Ground-state bootstrap of coupled anharmonic modes

On the whole of ℝ³, with ħ = 1, H = p_x² + 0.5p_y² + 0.5p_z² + V and
  V = 2x² + 0.1x⁴ − y² + 0.1y⁴ + 0.5z² + z⁴ − 0.1x²z² − xyz.
Bound the ground energy E₀ on both sides.

Bounds, including derived ones, are rounded outwards (lower ones down, upper ones up). Widths, growth factors and percentages come from the printed numbers.

The ground state is invariant under (y, z) → (−y, −z) and (x, z) → (−x, −z). The partial derivatives of V are
  V_x = 0.4x³ − 0.2xz² − yz + 4x
  V_y = 0.4y³ − xz − 2y
  V_z = −0.2x²z + 4z³ − xy + z
Stationarity, ⟨[H, O]⟩ = 0, gives
  O = xp_x: ⟨p_x²⟩ = 0.2⟨x⁴⟩ − 0.1⟨x²z²⟩ − 0.5⟨xyz⟩ + 2⟨x²⟩
  O = yp_y: ⟨p_y²⟩ = 0.4⟨y⁴⟩ − ⟨xyz⟩ − 2⟨y²⟩
  O = zp_z: ⟨p_z²⟩ = −0.2⟨x²z²⟩ + 4⟨z⁴⟩ − ⟨xyz⟩ + ⟨z²⟩
So E₀ = ⟨ε⟩, with ε = 0.3x⁴ − 0.3x²z² + 0.3y⁴ + 3z⁴ − 2.5xyz + 4x² − 2y² + z².

Every state has ⟨O†O⟩ ≥ 0, and the ground state also has ⟨O†[H, O]⟩ ≥ 0, as O cannot lower its energy. For O = ∂_x + W, with a polynomial W, these are ⟨P⟩ ≥ 0 and ⟨N⟩ ≥ 0, where
  P = 0.5xV_x + W² − W_x, N = ½V_xx − 2WV_x + W_x² + 0.5W_y² + 0.5W_z², and likewise in the other variables, with their own ⟨p²⟩ from above as the first term of P.

From below:
  O = ∂_x + 1.4x − 0.2yz: P₁ = 0.2x⁴ − 0.1x²z² + 0.04y²z² − 1.06xyz + 3.96x² − 1.4
  O = ∂_y + 0.1y − 0.2xz: P₂ = 0.04x²z² + 0.4y⁴ − 1.04xyz − 1.99y² − 0.1
  O = ∂_z + 1.4z − 0.2xy: P₃ = 0.04x²y² − 0.2x²z² + 4z⁴ − 1.56xyz + 2.96z² − 1.4
  ε − P₁ − 0.5P₂ − 0.5P₃ = 0.1x⁴ − 0.02x²y² − 0.12x²z² + 0.1y⁴ − 0.04y²z² + z⁴ − 0.14xyz + 0.04x² − 1.005y² − 0.48z² + 2.15
This equals −0.77 + Σ vᵀGv, where the positive pivots of G's Gaussian elimination show that it is a sum of squares:
  v = (z², y², x², 1), G = [1, −0.045, −0.06, −0.24; −0.045, 0.1, −0.01, −0.5025; −0.06, −0.01, 0.1, −0.03; −0.24, −0.5025, −0.03, 2.92], pivots ≈ 1.0, 0.098, 0.095, 0.043
  v = (yz, x), G = [0.05, −0.07; −0.07, 0.1], pivots ≈ 0.050, 0.0020
Hence E₀ ≥ −0.77.

From above:
  O = ∂_x + 1.5x: N₄ = −1.2x⁴ + 0.6x²z² + 3xyz − 11.4x² − 0.1z² + 4.25
  O = ∂_y + 0.5y: N₅ = −0.4y⁴ + xyz + 2.6y² − 0.875
  O = ∂_z + 3z: N₆ = 1.2x²z² − 24z⁴ + 6xyz − 0.1x² + 5
  −ε − 0.37N₄ − 0.75N₅ − 0.16N₆ = 0.144x⁴ − 0.114x²z² + 0.84z⁴ − 0.32xyz + 0.234x² + 0.05y² − 0.963z² − 1.71625
This equals −2.2 + Σ vᵀGv:
  v = (z², x², 1), G = [0.84, −0.3135, −0.4815; −0.3135, 0.144, 0.117; −0.4815, 0.117, 0.48375], pivots ≈ 0.84, 0.027, 0.062
  v = (xz, y), G = [0.513, −0.16; −0.16, 0.05], pivots ≈ 0.51, 9.7×10⁻⁵
Hence E₀ ≤ 2.2.

Give weight 1 to x, y and z and weight 2 to each momentum. Both conditions, for all O up to a total weight, and stationarity, for products of two such O, form a semidefinite program in the moments. Its least and greatest ⟨H⟩ bound E₀, and its duals are checked exactly. The width between the bounds is relative to the zero-point energy, E₀ − min V ≈ 3.10.

constraints | free moments | lower | upper | width | seconds
⟨V⟩ with position moments only | 10 | −2.5042 | none | — | 0.02
weight 2, without ⟨O†[H, O]⟩ ≥ 0 | 10 | −0.57 | none | — | 0.03
weight 2 (13 operators) | 13 | −0.57 | 1.91 | 0.80 | 0.04
weight 3 (32 operators) | 35 | 0.48 | 1.50 | 0.33 | 0.1
weight 4 (71 operators) | 71 | 0.5842 | 0.94 | 0.11 | 0.8
weight 5 (140 operators) | 142 | 0.5922 | 0.620 | 0.0090 | 12
weight 6 (259 operators) | 245 | 0.59314 | 0.5995 | 0.0021 | 120

Trial states give E₀ ≤ 0.680 (Hartree product) and E₀ ≤ 0.59340 (24 oscillator states a variable). The bootstrap's upper bound passes the first at weight 5.

With constraints left out at weight 4, each bound's distance from the opposite end of the best interval, [0.59314, 0.59340], grows by the factor in brackets:

restriction | lower | upper
no O above weight 2 mixes three variables | 0.583 (×1.1) | 0.94 (×1.0)
⟨O†O⟩ only without momenta | −0.31 (×98) | 1.05 (×1.3)
⟨O†O⟩ only to weight 3 | 0.48 (×12) | 1.01 (×1.2)
no O of weight 4 acts on x | 0.581 (×1.3) | 0.94 (×1.0)
no O of weight 4 acts on y | 0.48 (×12) | 1.47 (×2.5)

The same constraints bound other means. The further columns are uncertified.

mean of | certified at weight 4 | a loose optimum at weight 2, without ⟨O†[H, O]⟩ ≥ 0 | Hartree product state
x² | [0.362, 0.375] | 0.43 | 0.34
y² | [3.1, 4.6] | 5.20 | 4.36
z² | [0.277, 0.288] | 0.42 | 0.26
x²y² | [1.20, 1.74] | 2.22 | 1.48
y²z² | [0.91, 1.34] | 2.17 | 1.13
x²z² | [0.110, 0.122] | 0.18 | 0.088
x⁴ | [0.389, 0.414] | 0.18 | 0.34
p_x² | [0.7225, 0.7270] | 0.69 | 0.74

The variance of x is at least 0.362, so the dipole sum rule makes its polarizability at least 2 × 0.362² ≥ 0.262. A Gaussian with variances 0.34, 0.27 and 0.25, centred at (0, −2, 0), gives E₀ ≤ 0.717, above the best upper bound by 4.0% of the zero-point energy. The harmonic approximation min V + ½Σω, with min V ≈ −2.504 and ω ≈ 0.65, 2.01, 3.06, gives 0.356, which is provably too low.